Certifying the spin gap of a six-site cluster with eight bonds in the Hubbard model

The six sites have one orbital each, and the eight bonds are 1–2–3–4, 1–3, 1–6, 2–4, 2–5 and 3–5. The Hamiltonian is H = −t Σ hᵢⱼ + U Σ nᵢ↑nᵢ↓, where hᵢⱼ = Σσ (c†ᵢσ cⱼσ + h.c.) hops along a bond. Here t = 1 and U = 2, so energies are in units of t.

For five electrons in this finite lattice model, E(S) is the lowest energy with total spin S. Which spin lies lowest, and by how much?

Bounds are rounded outwards (lower ones down, upper ones up). Gaps and percentages come from the rounded numbers.

The one-electron levels are −3.048, −0.821, 0, 0.756, 1 and 2.113, so five free electrons leave an open shell, with one in the orbital at 0. That level is spanned by |4⟩ − |5⟩.

S | multiplets | free electrons | E(S) ≤ (numerical eigenvector)
1/2 | 210 | −7.74 | −6.201
3/2 | 84 | −6.16 | −5.270
5/2 | 6 | −2.11 | −2.112

The trial states suggest Δ = E(3/2) − E(1/2) ≈ 0.931, but a positive lower bound on Δ needs a lower bound on E(3/2) above −6.201. We minimize ⟨H⟩ over moments for which ⟨A†B⟩ is a positive semidefinite matrix, and verify the dual solution in interval arithmetic. The sector enters as ⟨A†Z⟩ = 0 for Z = Σnᵢ − 5 and the total Sᶻ − S and S⁺, which annihilate a multiplet's top state. Moments are averaged over the four permutations of the sites that preserve H. Rung 0 draws A and B from 1, cᵢσ, nᵢ, nᵢ↑nᵢ↓, cᵢ↑cᵢ↓ and the spins Sᵢ, and each later rung adds a family, all together with adjoints, spin-rotated images and i ↔ j.

rung | added | moments | seconds | E(1/2) ≥ | E(3/2) ≥ | Δ ≥ | Δ ≤
0 | – | 110 and 110 | 0.1 | −7.739 | −6.161 | 0.040 | 2.469
1 | nᵢ↓cᵢ↑ on the 6 sites | 154 and 154 | 0.1 | −6.382 | −5.340 | 0.861 | 1.112
2 | Sᶻᵢcⱼ↑ + S⁻ᵢcⱼ↓ on the 8 bonds | 309 and 309 | 0.4 | −6.241 | −5.282 | 0.919 | 0.971
3 | Sᶻᵢcₖ↑ + S⁻ᵢcₖ↓ on the 5 pairs i, k two bonds apart | 472 and 472 | 0.7 | −6.218 | −5.278 | 0.923 | 0.948
4 | nᵢcⱼ↑ on the 8 bonds | 693 and 693 | 1.9 | −6.211 | −5.272 | 0.929 | 0.941
5 | c†ⱼ↓cᵢ↑cᵢ↓ on the 8 bonds | 949 and 949 | 3.2 | −6.206 | −5.271 | 0.930 | 0.936

Rung 0 is the first to prove Δ > 0, and the last bracket is 0.64% as wide as the expected gap. For the other spins, a certified diagonalization gives E(5/2) ≥ −2.113. So the ground state is a doublet, and these bounds put every other spin at least 0.930 higher. Here the sectors are small enough for verified Cholesky factorizations of H − E. With the numerical eigenvectors they give −6.2011 ≤ E(1/2) ≤ −6.2010 and −5.2706 ≤ E(3/2) ≤ −5.2705, so 0.9304 ≤ Δ ≤ 0.9306. The differences of each rung's two lower bounds, 1.042, 0.959, 0.940, 0.939 and 0.935 from rung 1 on, are only estimates. At rung 5, a rotation-invariant mixture with only ⟨S²⟩ ≥ 15/4 has 446 moments and gives E(3/2) ≥ −5.616, a loss of 0.345. Keeping Sᶻ = 3/2 but dropping the condition on S⁺ gives −5.271, with no loss at these digits.

Some uncertified moments at rung 5, beside the symmetry-averaged trial states', are:

moment | S = 1/2, optimum | S = 1/2, trial | S = 3/2, optimum | S = 3/2, trial
⟨Sᶻ₁⟩ | 0.028 | 0.028 | 0.310 | 0.310
⟨Sᶻ₂⟩ | −0.019 | −0.019 | −0.015 | −0.015
⟨Sᶻ₄⟩ | 0.278 | 0.278 | 0.372 | 0.372
⟨Sᶻ₆⟩ | −0.047 | −0.047 | 0.475 | 0.475
⟨h₁₂⟩ | 0.588 | 0.583 | 0.841 | 0.841
⟨h₁₆⟩ | 1.617 | 1.623 | 0.268 | 0.268
⟨h₂₃⟩ | 1.239 | 1.240 | 1.252 | 1.252
⟨h₂₄⟩ | 0.840 | 0.841 | 0.701 | 0.701
electrons per orbital at −0.821 | 1.875 | 1.879 | 1.002 | 1.002
electrons per orbital at 0.000 | 1.000 | 1.000 | 1.000 | 1.000
electrons per orbital at 0.756 | 0.116 | 0.112 | 0.998 | 0.998
electrons per orbital at 1.000 | 0.012 | 0.012 | 0.013 | 0.013
electrons per orbital at 2.113 | 0.027 | 0.027 | 0.020 | 0.020

For other values of U the first rungs give these lower bounds on Δ.

U | E(1/2) ≤ | E(3/2) ≤ | difference | rung 1 | rung 2 | rung 3 | rung 4 | rung 5
−8 | −20.030 | −12.971 | 7.059 | 6.772 | 6.909 | 6.959 | 7.038 | 7.054
−2 | −10.047 | −7.490 | 2.557 | 2.483 | 2.518 | 2.535 | 2.552 | 2.555
1 | −6.878 | −5.676 | 1.202 | 1.180 | 1.197 | 1.199 | 1.201 | 1.201
4 | −5.261 | −4.660 | 0.601 | 0.406 | 0.571 | 0.580 | 0.598 | 0.600
8 | −4.285 | −3.959 | 0.326 | −0.048 | 0.260 | 0.277 | 0.322 | 0.325
16 | −3.546 | −3.385 | 0.161 | −0.362 | 0.064 | 0.091 | 0.156 | 0.160